Bounding an observable with 2-RDM conditions: 8 electrons in 7 orbitals of allylamine with its C3–N bond stretched to 1.70 Å

Allylamine (C₃H₇N, SMILES C=CCN, with its heavy atoms numbered from the left), with its C3–N bond stretched from 1.46 to 1.70 Å. Bond lengths in Å: C3–H8 1.10; C3–H9 1.09. We keep 8 electrons in 7 localized RHF/6-31G* orbitals, and freeze the other 24. Filled in the mean field: 1 = σ(C3–H8), 2 = σ(C3–H9), 3 = sp(N), 4 = σ(C3–N). Empty: 5 = σ*(C3–N), 6 = σ*(C3–H8), 7 = σ*(C3–H9).

H = Σ h_pq E_pq + ½ Σ (pq|rs)(E_pq E_rs − δ_qr E_ps), where E_pq = a_p†a_q + b_p†b_q, and a and b annihilate up and down electrons. Our bounds are for this finite model, defined by these rounded integrals, with h_pq = h_qp, (pq|rs) = (qp|rs) = (rs|pq) and all others zero. Repulsion integrals under 15 were replaced by their mean field. All energies are in millihartree.
h11 = −3400, h22 = −3403, h33 = −3116, h44 = −3682, h55 = −3128, h66 = −2528, h77 = −2526, h12 = −148, h13 = −20, h14 = −103, h15 = −98, h16 = −382, h17 = −58, h23 = −19, h24 = −102, h25 = −99, h26 = −58, h27 = −381, h34 = −157, h35 = 125, h36 = 15, h45 = −51, h46 = −51, h47 = −50, h56 = 41, h57 = 41, h67 = 26
(11|11) = 697, (11|22) = 407, (11|33) = 246, (11|44) = 368, (11|55) = 414, (11|66) = 638, (11|77) = 416, (22|22) = 701, (22|33) = 246, (22|44) = 368, (22|55) = 415, (22|66) = 416, (22|77) = 641, (33|33) = 721, (33|44) = 487, (33|55) = 466, (33|66) = 244, (33|77) = 244, (44|44) = 644, (44|55) = 594, (44|66) = 371, (44|77) = 371, (55|55) = 606, (55|66) = 419, (55|77) = 420, (66|66) = 635, (66|77) = 424, (77|77) = 638
(12|12) = 16, (15|15) = 22, (16|16) = 157, (17|17) = 20, (25|25) = 23, (26|26) = 20, (27|27) = 157, (34|34) = 32, (35|35) = 28, (45|45) = 168, (56|56) = 23, (57|57) = 23, (67|67) = 21
(11|12) = 20, (11|26) = 29, (11|27) = 95, (11|35) = −16, (11|45) = 99, (11|46) = 25, (11|57) = −24, (22|12) = 19, (22|16) = 95, (22|17) = 29, (22|35) = −16, (22|45) = 99, (22|47) = 25, (22|56) = −24, (33|15) = 19, (33|16) = 27, (33|25) = 20, (33|27) = 27, (33|34) = 31, (33|36) = −15, (33|45) = −146, (44|14) = 23, (44|15) = 29, (44|16) = 77, (44|24) = 21, (44|25) = 30, (44|27) = 77, (44|34) = 25, (44|35) = −30, (44|45) = −46, (44|67) = −19, (55|14) = 18, (55|15) = 21, (55|16) = 99, (55|24) = 17, (55|25) = 22, (55|27) = 99, (55|34) = 18, (55|35) = −25, (55|67) = −16, (66|26) = 21, (66|27) = 100, (66|35) = −17, (66|45) = 103, (66|46) = 20, (66|57) = −18, (77|16) = 101, (77|17) = 21, (77|35) = −17, (77|45) = 103, (77|47) = 19, (77|56) = −17
(12|17) = 15, (12|26) = 15, (14|15) = 16, (15|56) = 19, (16|27) = 42, (16|45) = 40, (17|67) = 18, (24|25) = 16, (25|57) = 19, (26|67) = 18, (27|45) = 40, (34|35) = −26, (46|56) = 16, (47|57) = 16

We want two-sided bounds on A = E54, the one-electron density matrix element between σ(C3–N) and σ*(C3–N), in the lowest singlet. Which conditions matter for it? The variational 2-RDM (two-electron reduced density matrix) lower bound, or bootstrap, is a semidefinite program. Its unknowns are the one- and two-body moments (expectation values), and it minimizes ⟨H⟩ under conditions that the true state meets. The moments that it finds, the minimizer, need not be those of any state. They can be taken real, and averaged over spin rotations. We start with the sum rules ⟨N⟩ = 8, ⟨E_pq N⟩ = 8⟨E_pq⟩ and ⟨S²⟩ = 0, and with ⟨O†O⟩ ≥ 0 for every O that removes two electrons (the P condition), adds two (Q) or moves one (G). To bound A, we minimize ⟨A⟩ or ⟨−A⟩ instead, with the ceiling ⟨H⟩ ≤ −16105.84, which is just above the energy of the trial state. At each step we try further conditions, going on to larger ones, up to a limit, if none gains much. We shortlist them by their results, and from that list keep the cheapest that narrows the range at least two thirds as much as the best. Tables also give the gain in the energy bound.

For orbital 1, say, α1 = a1†a1, β1 = b1†b1, α1′ = 1 − α1, n1 = E11, m1 = 2 − n1, S1 is its spin, and z1, s1 and d1 project on zero, single and double occupation. A configuration lists the number of electrons in each orbital. We compare with a trial state, here the lowest singlet eigenvector, at −16105.843. Its main configurations, with their weights rounded down, are 2222000 96.3%, 2220200 1.5%, 0222020 0.75%, 2022002 0.74%, 1221110 0.10%, 2121101 0.10%. Numbers are computed in floating point unless they are called proved. Proved bounds are rounded outwards. Unproved energies and gains can be off by 1 in their last digit, as we round them so that they add up. Working uses the printed numbers, an expectation value given without working uses the unrounded moments, and a 0 may be a small number rounded.

The trial state has ⟨A⟩ = 0.0138. Adding λA to H, made Hermitian, would change its energy by λ⟨A⟩ − ½χλ² to second order, with χ = 0.987 per hartree. So actual states with a small extra energy g can shift ⟨A⟩ by about √(2χg). P, Q and G bound the energy by −16107.928, which is g = 2.088 below the ceiling, and that suggests a range of ±0.0642. Diagonalizing H + λA for all λ shows that actual singlet states within that g shift it by −0.0645 and +0.0639 at most.

Step 1. The range is −0.0531 to 0.0761, a width of 0.1292. We always look at the end that is further from the trial state's value. Here that is the lower end, the minimizer of ⟨A⟩. We show a few of the moments, rounded, in units of 10⁻⁴. We mostly pick ones that differ a lot from the trial state's, or that A or a test below depends on.
moment | meaning | trial state | minimizer
m2n5 | holes in σ(C3–H9) times electrons in σ*(C3–N) | 25 | 164
m2n7 | holes in σ(C3–H9) times electrons in σ*(C3–H9) | 334 | 367
n5n7 | electrons in σ*(C3–N) times electrons in σ*(C3–H9) | 18 | 153
S4·S5 | spin correlation of σ(C3–N) and σ*(C3–N) | −17 | −26
E54 | an electron from σ(C3–N) to σ*(C3–N) | 138 | −531
E52² | a pair from σ(C3–H9) to σ*(C3–N) | −216 | −528
E54n5 | an electron from σ(C3–N) to σ*(C3–N), times electrons in σ*(C3–N) | −25 | 70
Against the trial state, the minimizer changes the terms of H that move no electrons by +3.14. Among the others, it saves most on moving a pair from σ(C3–H9) to σ*(C3–N) (−0.72), then a pair from σ(C3–H8) to σ*(C3–N) (−0.66), then two electrons from σ(C3–H8) and σ(C3–N) to σ*(C3–N) and σ*(C3–H8) (−0.54).
With K = n5 + n6 + n7 electrons excited, ⟨K(K − 1)⟩/⟨K⟩ would be 1 for double excitations alone. It is 1.05 in the trial state and 1.89 in the minimizer, whose excitations come in larger bunches.

In the first two steps we search separately for broken equations ⟨[H, E_pq]⟩ = 0, and may reserve a numbered test for one of them, even if other kinds of test promise more. To find the other numbered tests, we scan thousands of simple inequalities at the minimizer, and pick a few that it breaks, favouring short ones with a large estimated gain.

(1) An eigenstate's energy doesn't change to first order when σ(C3–N) is rotated into σ*(C3–N), so ⟨[H, E54]⟩ = 0. We write out the commutator's largest terms, with the moments as plain numbers, and add the others last.
⟨[H, E54]⟩ = ⟨943 E54 + 46 E54² + 190 n6 + 190 n7 − 182 m1 − 182 m2 − 324 E54n5 + …⟩ = 943(−0.0531) + 46(−0.2459) + 190(0.0197) + 190(0.0194) − 182(0.0199) − 182(0.0197) − 324(0.007) + 1.59 ≈ −61.84, which is impossible.

Erdahl's T1 condition is ⟨O†O + OO†⟩ ≥ 0 for any sum O of products of three annihilators. The three-body terms cancel.
(2) This tests the amplitude for moving a pair from σ(C3–H8) to σ(C3–H9) with the T1 operators u = a2b2a7, v = a1b1a7 and w = a4b4a7, writing (u,v) for ⟨u†v + vu†⟩.
(u,u) = ⟨α2β2α7 + α2′β2′α7′⟩ = ⟨½ n7 + z2 − ½ m2n7⟩ = ½(194) + 91 − ½(367) = 4.5
(v,v) = ⟨α1β1α7 + α1′β1′α7′⟩ = ⟨½ n7 + z1 − ½ m1n7⟩ = ½(194) + 91 − ½(76) = 150
(w,w) = ⟨α4β4α7 + α4′β4′α7′⟩ = ⟨½ n7 + z4 − ½ m4n7⟩ = ½(194) + 158 − ½(144) = 183
(u,v) = ⟨a2†b2†b1a1⟩ = ⟨½ E21²⟩ = ½(86) = 43
(u,w) = ⟨a4†b4†b2a2⟩ = ⟨½ E42²⟩ = ½(48) = 24
(v,w) = ⟨a4†b4†b1a1⟩ = ⟨½ E41²⟩ = ½(46) = 23
For O = 13u − 3v − w, (O,O) = 169(4.5) + 9(150) + 183 − 78(43) − 26(24) + 6(23) = −1546.5, which is impossible. The trial state gives 699.

(3) An odd number of electrons in σ(C3–N) leaves a net spin. With Y = m4 − 1 and T = S4 + 2 S5, Y + 2Tz is odd, so its square is at least 1, and averaging over rotations gives 3Y² + 4T² ≥ 3.
⟨Y²⟩ = ⟨1 − m4 + 2 z4⟩ = 10000 − 366 + 2(158) = 9950
⟨T²⟩ = ⟨¾ s4 + 3 s5 + 4 S4·S5⟩ = ¾(50) + 3(31) + 4(−26) = 26.5
⟨3Y² + 4T² − 3⟩ = 3(9950) + 4(26.5) − 30000 = −44, which is impossible. The trial state gives 26.4.

T2 is like T1, but for products of a creator followed by two annihilators. T2′ extends T2 by letting each of its two squares add its own single annihilators, on any of the same orbitals, to O. Braces limit O to some orbitals. Three sets in braces give the orbitals for each of O's three factors. Doublet or quartet limits O to that spin. A triangle inequality says that the probabilities of an occupation pattern on three spin orbitals and of its opposite have a nonnegative sum. The Brillouin conditions are ⟨[H, E_pq]⟩ = 0, which holds in any eigenstate.
A condition's cost is its number of Lagrange multipliers: one for an equation or inequality, and r(r + 1)/2 for each spin block with r rows, which makes 3724 for P, Q and G.
To search for good orbitals for a type of condition, we estimate the gains of many choices for the end that we look at, solve with up to three of the most promising, and list the best for that end. Other candidates may just take the orbitals of a numbered test. In all we solve with 17 conditions, and list 10.
condition | cost | energy gain | least ⟨A⟩ | greatest ⟨A⟩ | width
(1) alone | 1 | 0.000 | −0.0063 | 0.0298 | 0.0361
(2) with any coefficients | 6 | 0.205 | −0.0498 | 0.0728 | 0.1226
Brillouin conditions | 21 | 0.000 | 0.0030 | 0.0225 | 0.0195
(3) for every choice of orbitals | 42 | 0.015 | −0.0526 | 0.0760 | 0.1286
T1 on {7}{1,2,4}{1,2,4} | 51 | 0.214 | −0.0497 | 0.0726 | 0.1223
T2 on {1,2,5,7}†{4}{2,5} | 172 | 0.137 | −0.0498 | 0.0752 | 0.1250
doublet T2 on {1,4,5}†{5,6}{1,4,6} | 561 | 0.150 | −0.0494 | 0.0747 | 0.1241
T1 on {6,7}{1,2,5,6}{1,2,5,7} | 573 | 0.935 | −0.0352 | 0.0610 | 0.0962
T2′ on {1,2,7} | 606 | 0.360 | −0.0470 | 0.0705 | 0.1175
all triangle inequalities | 728 | 0.015 | −0.0526 | 0.0760 | 0.1286
The Brillouin conditions close 0% of the energy gap, but 85% of the range. We keep (1) alone.

Step 2. We look at the lower end, the minimizer of ⟨A⟩.
moment | meaning | trial state | minimizer
n5 | electrons in σ*(C3–N) | 374 | 341
m2n5 | holes in σ(C3–H9) times electrons in σ*(C3–N) | 25 | 145
E54 | an electron from σ(C3–N) to σ*(C3–N) | 138 | −63
E72 | an electron from σ(C3–H9) to σ*(C3–H9) | −49 | 240
E52² | a pair from σ(C3–H9) to σ*(C3–N) | −216 | −574
⟨K(K − 1)⟩/⟨K⟩ is 1.80, against 1.05 in the trial state.

(4) An eigenstate's energy doesn't change to first order when σ*(C3–H9) is rotated into σ(C3–H9), so ⟨[H, E27]⟩ = 0.
⟨[H, E27]⟩ = ⟨−1147 E72 − 179 n5 + 154 m4 − 168 E61 − 4 − 182 n6 + 175 m1 + …⟩ = −1147(0.024) − 179(0.0341) + 154(0.0321) − 168(0.0257) − 4 − 182(0.0202) + 175(0.0207) + 1.99 = −35.07, which is impossible.

(5) The spin of σ*(C3–N) can't pair fully with σ(C3–H8), σ(C3–H9) and σ(C3–N) at once. They have spin j ≤ 3/2, and its product with a spin ½ is at least −(j + 1)/2. So S5·(S1 + S2 + S4) ≥ −(5/4) s5.
⟨(5/4) s5 + S1·S5 + S2·S5 + S4·S5⟩ = (5/4)(18) + (−10) + (−8) + (−12) = −7.5, which is impossible. The trial state gives 14.

We can ask that a few orbitals have a positive reduced density matrix, with only the electron numbers and spins that the other orbitals can complete. Its higher moments are new unknowns, shared with any other condition on those orbitals.
We solve with 15 conditions, and list 9.
condition | cost | energy gain | least ⟨A⟩ | greatest ⟨A⟩ | width
(4) alone | 1 | 0.000 | −0.0039 | 0.0276 | 0.0315
(5) alone | 1 | 0.015 | −0.0062 | 0.0298 | 0.0360
Brillouin conditions | 21 | 0.000 | 0.0030 | 0.0225 | 0.0195
T2′ on {2,4} | 81 | 0.007 | −0.0062 | 0.0298 | 0.0360
T2 on {1,2,5}†{5}{4,6,7} | 216 | 0.100 | −0.0050 | 0.0298 | 0.0348
quartet T1 | 630 | 0.173 | −0.0056 | 0.0295 | 0.0351
all triangle inequalities | 728 | 0.015 | −0.0063 | 0.0298 | 0.0361
T1 on {1,2,5,6,7} | 875 | 0.987 | −0.0002 | 0.0259 | 0.0261
density matrix of {1,2,4,5} | 902 | 0.303 | −0.0028 | 0.0295 | 0.0323
We keep the Brillouin conditions.

Step 3. We look at the lower end, the minimizer of ⟨A⟩.
moment | meaning | trial state | minimizer
n5 | electrons in σ*(C3–N) | 374 | 294
z2 | σ(C3–H9) empty | 79 | 97
m2n5 | holes in σ(C3–H9) times electrons in σ*(C3–N) | 25 | 145
E54 | an electron from σ(C3–N) to σ*(C3–N) | 138 | 30
E52² | a pair from σ(C3–H9) to σ*(C3–N) | −216 | −662
⟨K(K − 1)⟩/⟨K⟩ is 1.86, against 1.05 in the trial state.

(6) W = 2 S2·S7 + S2·S5 vanishes unless σ(C3–H9) has an unpaired electron. If only orbital 7 has one too, W ≥ −3/2, and if only 5 has, W ≥ −¾. If both have, W is ¾ in the quartet and −¾ ± ½√3 in the doublets. So, rounding down, W ≥ −(13/8) s2.
⟨(13/8) s2 + 2 S2·S7 + S2·S5⟩ = (13/8)(16) + 2(−14) + (−7) = −9, which is impossible. The trial state gives 7.3.

(7) The spin of σ*(C3–H8) can couple to σ*(C3–N) only while that holds one electron, and S5·S6 is −¾ in a singlet and ¼ in a triplet. So S5·S6 ≤ ¼ s5.
⟨¼ s5 − S5·S6⟩ = ¼(11) − 10 = −7.25, which is impossible. The trial state gives 6.3.

Three-positivity is ⟨O†O⟩ ≥ 0 for every O with terms of degree one and three, with the three-body moments as new unknowns.
We solve with 24 conditions, and list 10. From a long list like this one we also drop some at random, but never the best of all for that end.
condition | cost | energy gain | least ⟨A⟩ | greatest ⟨A⟩ | width
(6) alone | 1 | 0.012 | 0.0032 | 0.0225 | 0.0193
(7) alone | 1 | 0.010 | 0.0031 | 0.0225 | 0.0194
(7) for every choice of orbitals | 42 | 0.019 | 0.0034 | 0.0225 | 0.0191
density matrix of {2,5,7} | 105 | 0.190 | 0.0040 | 0.0223 | 0.0183
T1 on {2,4,5,7} | 220 | 0.333 | 0.0050 | 0.0218 | 0.0168
three-positivity on {2,5,7} | 1094 | 0.180 | 0.0040 | 0.0223 | 0.0183
T2 on {1,2,5}†{5,7}{2,4,5,6,7} | 1407 | 0.212 | 0.0047 | 0.0221 | 0.0174
quartet T2 on {1,2,4,5,7}†{2,4,6,7}{1,4,5,6,7} | 2485 | 1.136 | 0.0083 | 0.0191 | 0.0108
T1 on {1,2,4,5,6,7} | 2695 | 1.519 | 0.0094 | 0.0182 | 0.0088
T2′ on {1,4,5,6} | 2928 | 0.365 | 0.0054 | 0.0215 | 0.0161
We keep quartet T2 on {1,2,4,5,7}†{2,4,6,7}{1,4,5,6,7}.

Step 4. We look at the lower end, the minimizer of ⟨A⟩.
moment | meaning | trial state | minimizer
m4 | holes in σ(C3–N) | 353 | 296
n5 | electrons in σ*(C3–N) | 374 | 312
m2n5 | holes in σ(C3–H9) times electrons in σ*(C3–N) | 25 | 54
E54 | an electron from σ(C3–N) to σ*(C3–N) | 138 | 83
E51E64 | electrons from σ(C3–H8) to σ*(C3–N) and from σ(C3–N) to σ*(C3–H8) | 334 | 546
⟨K(K − 1)⟩/⟨K⟩ is 1.39, against 1.05 in the trial state.

(8) This tests the amplitude for moving an electron from σ*(C3–N) to σ*(C3–H8) with the T1 operators u = a2b5a7, v = a2b6a7 and w = b2a5a7.
(u,u) = ⟨α2β5α7 + α2′β5′α7′⟩ = ⟨½ m2 − ¼ m2n5 − ¼ m2n7 + ¼ n5n7 − ⅓ S2·S5 + ⅓ S2·S7 − ⅓ S5·S7⟩ = ½(195) − ¼(54) − ¼(352) + ¼(46) − ⅓(−3) + ⅓(−16) − ⅓(3) ≈ 2.2
(v,v) = ⟨α2β6α7 + α2′β6′α7′⟩ = ⟨½ m2 − ¼ m2n6 − ¼ m2n7 + ¼ n6n7 − ⅓ S2·S6 + ⅓ S2·S7 − ⅓ S6·S7⟩ = ½(195) − ¼(48) − ¼(352) + ¼(45) − ⅓(1) + ⅓(−16) − ⅓(−2) = 3.75
(w,w) = ⟨β2α5α7 + β2′α5′α7′⟩ = ⟨½ m2 − ¼ m2n5 − ¼ m2n7 + ¼ n5n7 − ⅓ S2·S5 − ⅓ S2·S7 + ⅓ S5·S7⟩ = ½(195) − ¼(54) − ¼(352) + ¼(46) − ⅓(−3) − ⅓(−16) + ⅓(3) ≈ 14.8
(u,v) = ⟨−b6†b5α2′ + b6†b5α7⟩ = ⟨−⅓ E65m2 + ⅓ E65n7 + ⅙ E62E25 + ⅙ E75E67⟩ = −⅓(−17) + ⅓(7) + ⅙(−8) + ⅙(−3) ≈ 6.2
(u,w) = ⟨−a2†b5†b2a5⟩ = ⟨⅔ S2·S5⟩ = ⅔(−3) = −2
(v,w) = ⟨−a2†b6†b2a5⟩ = ⟨⅙ E65m2 − ⅓ E62E25⟩ = ⅙(−17) − ⅓(−8) ≈ −0.2
For O = 4u − 3v + w, (O,O) = 16(2.2) + 9(3.75) + 14.8 − 24(6.2) + 8(−2) − 6(−0.2) ≈ −80, which is impossible. The trial state gives 42.

We solve with 13 conditions, and list 7.
condition | cost | energy gain | least ⟨A⟩ | greatest ⟨A⟩ | width
T1 on {2}{7}{5,6} | 13 | 0.007 | 0.0084 | 0.0191 | 0.0107
T2′ on {4,5,6}†{1,5}{4,6} | 606 | 0.025 | 0.0084 | 0.0191 | 0.0107
density matrix of {1,2,4,6} | 902 | 0.283 | 0.0093 | 0.0185 | 0.0092
density matrices of {1,2,4,6} and {1,4,5,6} | 1804 | 0.344 | 0.0098 | 0.0181 | 0.0083
quartet T2 on {1,4,6,7}†{1,4,5,6,7}{2,4,5,6,7} | 1830 | 0.179 | 0.0089 | 0.0186 | 0.0097
T2 on {1,4,5,6,7}†{1,6}{1,4,5} | 1865 | 0.088 | 0.0087 | 0.0188 | 0.0101
T1 on {1,2,4,5,6,7} | 2695 | 0.437 | 0.0098 | 0.0178 | 0.0080
We keep the density matrices of {1,2,4,6} and {1,4,5,6}.

Step 5. We look at the upper end, the minimizer of ⟨−A⟩.
moment | meaning | trial state | minimizer
m4 | holes in σ(C3–N) | 353 | 425
n5 | electrons in σ*(C3–N) | 374 | 456
m1n7 | holes in σ(C3–H8) times electrons in σ*(C3–H9) | 19 | 39
E54 | an electron from σ(C3–N) to σ*(C3–N) | 138 | 181
E54² | a pair from σ(C3–N) to σ*(C3–N) | −2522 | −2763
⟨K(K − 1)⟩/⟨K⟩ is 1.24, against 1.05 in the trial state.

(9) An odd number of electrons in σ(C3–H8), σ(C3–H9) and σ*(C3–H9) leaves a net spin. With Y = m1 + m2 − n7 − 1 and T = S1 + S2 + S7, Y + 2Tz is odd, so 3Y² + 4T² ≥ 3.
⟨Y²⟩ = ⟨1 − m1 − m2 + 3 n7 + 2 z1 + 2 z2 + 2 d7 + 2 m1m2 − 2 m1n7 − 2 m2n7⟩ = 10000 − 189 − 187 + 3(185) + 2(81) + 2(81) + 2(81) + 2(28) − 2(39) − 2(344) = 9955
⟨T²⟩ = ⟨¾ s1 + ¾ s2 + ¾ s7 + 2 S1·S2 + 2 S1·S7 + 2 S2·S7⟩ = ¾(27) + ¾(25) + ¾(23) + 2(−1) + 2(0) + 2(−16) = 22.25
⟨3Y² + 4T² − 3⟩ = 3(9955) + 4(22.25) − 30000 = −46, which is impossible. The trial state gives 4.2.

We solve with 15 conditions, and list 10.
condition | cost | energy gain | least ⟨A⟩ | greatest ⟨A⟩ | width
(9) alone | 1 | 0.010 | 0.0098 | 0.0180 | 0.0082
density matrix of {1,2,7} | 105 | 0.046 | 0.0098 | 0.0179 | 0.0081
density matrices of {1,2,7}, {2,3,7}, {2,6,7} and {3,4,6} | 420 | 0.066 | 0.0099 | 0.0178 | 0.0079
quartet T1 | 630 | 0.035 | 0.0098 | 0.0179 | 0.0081
three-positivity on {1,2,7} | 1094 | 0.037 | 0.0098 | 0.0179 | 0.0081
T1 on {1,2,4,6}{1,2,6,7}{1,4,5,6,7} | 2226 | 0.116 | 0.0100 | 0.0175 | 0.0075
quartet T2 on {1,2,5,6,7}†{1,3,5,6,7}{2,3,5,6,7} | 2850 | 0.056 | 0.0099 | 0.0179 | 0.0080
quartet T2 on {1,2,3,5,6,7}†{2,4,5,6,7}{3,4,5,6,7} | 4095 | 0.079 | 0.0099 | 0.0178 | 0.0079
T2 on {1,4,5,6,7}†{6,7}{1,2,4,5,7} | 5595 | 0.074 | 0.0099 | 0.0178 | 0.0079
all of T1 | 6958 | 0.248 | 0.0107 | 0.0171 | 0.0064
We keep all of T1.

In one more step we solve with 8 conditions, but the one that we would keep narrows the range by only 2%. We stop without it.

For comparison, we add whole conditions to P, Q and G in place of ours.
condition | cost | energy gap | width | width with the Brillouin conditions too
all of T1 | 6958 | 0.405 | 0.0569 | 0.0072
all of T2′ | 74781 | 0.036 | 0.0175 | 0.0020

For the conditions that we kept, the Lagrange multipliers write A and −A as constants plus terms with nonnegative expectation values (sum-of-squares certificates, too long to print). Rounding them and the trial state, checking in exact arithmetic and rounding the result outwards proves 0.0106 ≤ ⟨A⟩ ≤ 0.0171.